Choosing moments to bound the energy of a seven-site cluster with 10 bonds in the Hubbard model

The seven sites have one orbital each, and the 10 bonds are 1–2–…–7, 1–5, 2–5, 3–5 and 5–7. The Hamiltonian is H = −t Σ hᵢⱼ + U Σ nᵢ↑nᵢ↓, where hᵢⱼ = Σσ (c†ᵢσ cⱼσ + h.c.) hops along a bond. Here t = 1 and U = 3, so energies are in units of t.

E₀ is the lowest energy of this finite lattice model with seven electrons. Which of 10 families of constraints raise a lower bound on it most?

Bounds are rounded outwards (lower ones down, upper ones up), and in the table of candidates, shares between 1.5% and 2% are rounded down. Unless stated otherwise, gaps and percentages come from the printed numbers.

The one-electron levels are −3.255, −1.198, −0.618, 0.535, 1, 1.618 and 1.919, so seven free electrons leave an open shell, with one in the orbital at 0.535, at a total of −9.61. With the interaction, the best determinant found gives E₀ ≤ −4.4405, and a Lanczos vector of spin 1/2 over 1225 determinants gives E₀ ≤ −5.2915. Their difference, 0.8510, serves as the correlation energy.

A ground state chosen with total Sᶻ = ½ makes the matrix ⟨A†B⟩ positive semidefinite for A, B in any list of operators, and has ⟨A†(Σnᵢ − 7)⟩ = ⟨A†(Sᶻ − ½)⟩ = 0, so the least ⟨H⟩ under these conditions is a lower bound. The first list has 1, cᵢσ, nᵢ, nᵢ↑nᵢ↓, cᵢ↑cᵢ↓, the spins Sᵢ and their adjoints. Averaging over the four permutations of the sites that preserve H leaves 133 unknown moments, and the bound is −9.2887. No state has the optimal moments found. They make site 5 empty, single and double with probabilities p₀ = 0.000, p₁ = 1.000 and p₂ = 0.000, for which Cauchy–Schwarz limits √(⟨h₁₅⟩² + ⟨h₂₅⟩² + ⟨h₃₅⟩² + ⟨h₄₅⟩² + ⟨h₅₆⟩² + ⟨h₅₇⟩²) to √(8p₁)(√p₀ + √p₂) = 0.00, yet they have √(0.883² + 0.633² + 0.633² + 0.883² + 0.751² + 0.751²) = 1.87.

At site 2 the equations of motion are
  [c₂↑, H] = −c₁↑ − c₃↑ − c₅↑ + 3n₂↓c₂↑,
  [n₂↓c₂↑, H] = 3n₂↓c₂↑ − (n₂↓c₁↑ − S⁻₂c₁↓ + c†₁↓c₂↑c₂↓) − (n₂↓c₃↑ − S⁻₂c₃↓ + c†₃↓c₂↑c₂↓) − (n₂↓c₅↑ − S⁻₂c₅↓ + c†₅↓c₂↑c₂↓).
They suggest some of these 10 candidates, each taken together with adjoints, spin-rotated images and i ↔ j:
- Hubbard operators: nᵢ↓cᵢ↑ on the 7 sites
- bond hops: c†ᵢσ cⱼσ′ on the 10 bonds
- spin-dressed electrons: Sᶻᵢcⱼ↑ + S⁻ᵢcⱼ↓ on the 10 bonds
- charge-dressed electrons: nᵢcⱼ↑ on the 10 bonds
- spin twists: Sᵢ×Sⱼ on the 10 bonds
- spin-dressed Hubbard operators: Sᶻᵢ(nⱼ↓ − ½)cⱼ↑ + S⁻ᵢ(nⱼ↑ − ½)cⱼ↓ on the 10 bonds
- distant spin dressings: Sᶻᵢcₖ↑ + S⁻ᵢcₖ↓ on the 11 pairs i, k two bonds apart
- distant pairs: cᵢσ cₖσ′ on the 11 pairs i, k two bonds apart
- two-site density matrices: ρ ⪰ 0 on the 10 bonds
- three-site density matrices: ρ ⪰ 0 on the 17 connected triples

Each round tries every candidate left. The table gives the share of the remaining gap that it closes, and the best is kept. A row ends when its family is kept. We stop after six rounds. Figures for sets whose bounds aren't printed use unrounded values.

candidate | round 1 | round 2 | round 3 | round 4 | round 5 | round 6
Hubbard operators | 79% | 14% | 29%
bond hops | 84%
spin-dressed electrons | 0.1% | 17% | 20% | 35%
charge-dressed electrons | 61% | 8% | 6% | 12% | 17% | 19%
spin twists | 0% | 0.2% | 6% | 4% | 1.8% | 1%
spin-dressed Hubbard operators | <0.1% | <0.1% | 1% | 18% | 39%
distant spin dressings | <0.1% | 0.4% | 0.4% | 14% | 24% | 34%
distant pairs | 16% | 0.1% | 0.1% | 6% | 0.2% | <0.1%
two-site density matrices | 47% | 9% | 0% | 0% | 0% | 0%
three-site density matrices | 83% | 48%

round | added | moments | largest block | seconds for the kept set | E₀ ≥ | gap/correlation energy
1 | bond hops | 446 | 31 | 0.2 | −5.9356 | 76%
2 | three-site density matrices | 1417 | 31 | 3.1 | −5.6277 | 40%
3 | Hubbard operators | 1417 | 31 | 3.1 | −5.5291 | 28%
4 | spin-dressed electrons | 1501 | 31 | 2.7 | −5.4460 | 18%
5 | spin-dressed Hubbard operators | 1693 | 31 | 4.6 | −5.3859 | 11%
6 | distant spin dressings | 2193 | 35 | 7.7 | −5.3542 | 7.4%

The spin-dressed electrons work together with the bond hops: they raise the bound by 0.003 in round 1, but by 0.109 in round 2. Once the bond hops are in, the gain from three-site density matrices falls from 3.313 to 0.3079. Leaving one family out of the final set multiplies its gap by 1.04 (bond hops), 1.44 (three-site density matrices), 2.8 (Hubbard operators), 2.4 (spin-dressed electrons), 1.87 (spin-dressed Hubbard operators) and 1.51 (distant spin dressings).

Here are some uncertified moments of the optima found, beside the symmetry-averaged trial state's. Some spin correlations are left out.

moment | round 1 | round 2 | round 6 | trial state
⟨n₁⟩ | 1.047 | 1.054 | 1.090 | 1.109
⟨n₂⟩ | 1.011 | 1.020 | 1.037 | 1.050
⟨n₅⟩ | 0.877 | 0.884 | 0.889 | 0.877
⟨n₆⟩ | 1.003 | 0.984 | 0.929 | 0.903
⟨n₁↑n₁↓⟩ | 0.135 | 0.151 | 0.189 | 0.209
⟨n₂↑n₂↓⟩ | 0.116 | 0.144 | 0.169 | 0.181
⟨n₅↑n₅↓⟩ | 0.098 | 0.120 | 0.142 | 0.141
⟨n₆↑n₆↓⟩ | 0.109 | 0.117 | 0.099 | 0.091
⟨h₁₂⟩ | 0.928 | 0.992 | 1.053 | 1.045
⟨h₁₅⟩ | 0.859 | 0.882 | 0.857 | 0.891
⟨h₂₃⟩ | 0.902 | 0.912 | 0.747 | 0.727
⟨h₂₅⟩ | 0.597 | 0.558 | 0.595 | 0.595
⟨h₅₆⟩ | 0.846 | 0.826 | 0.684 | 0.647
⟨S₁·S₂⟩ | – | −0.216 | −0.207 | −0.183
⟨S₁·S₅⟩ | – | −0.157 | −0.122 | −0.126
⟨S₂·S₃⟩ | – | −0.157 | −0.054 | −0.030
⟨S₂·S₅⟩ | – | −0.016 | −0.027 | −0.027

The mean occupations per one-electron orbital, each rounded on its own, are:

level | round 1 | round 2 | round 6 | trial state
−3.255 | 1.966 | 1.977 | 1.953 | 1.946
−1.198 | 1.842 | 1.862 | 1.833 | 1.841
−0.618 | 1.583 | 1.621 | 1.818 | 1.856
0.535 | 1.030 | 0.933 | 0.914 | 0.972
1.000 | 0.489 | 0.468 | 0.233 | 0.144
1.618 | 0.055 | 0.077 | 0.128 | 0.130
1.919 | 0.035 | 0.061 | 0.121 | 0.111

With the multipliers checked in interval arithmetic, the families kept give −5.3542 ≤ E₀ ≤ −5.2915. For other values of U, here is the bracket with the first list and Hubbard operators, and the share of it that one more family closes.

U | −8 | −2 | 1 | 2 | 4 | 8 | 16
E₀ ≤ | −28.595 | −13.486 | −7.958 | −6.513 | −4.314 | −2.375 | −1.269
E₀ ≥ | −29.847 | −13.829 | −8.083 | −6.975 | −5.435 | −3.682 | −2.155
bond hops | 16% | 43% | 54% | 45% | 28% | 28% | 31%
spin-dressed electrons | 15% | 37% | 71% | 69% | 62% | 69% | 82%
charge-dressed electrons | 35% | 54% | 49% | 31% | 18% | 16% | 13%
spin twists | 0% | 0% | 0% | 0% | 0% | 0% | 0%
spin-dressed Hubbard operators | 8% | 12% | 22% | 23% | 19% | 30% | 67%
distant spin dressings | 7% | 13% | 29% | 18% | 11% | 9% | 5%
distant pairs | 0% | 0% | 0% | 0% | 0% | 0% | 0%
two-site density matrices | 24% | 31% | 24% | 18% | 11% | 13% | 19%
three-site density matrices | 66% | 72% | 75% | 71% | 60% | 66% | 75%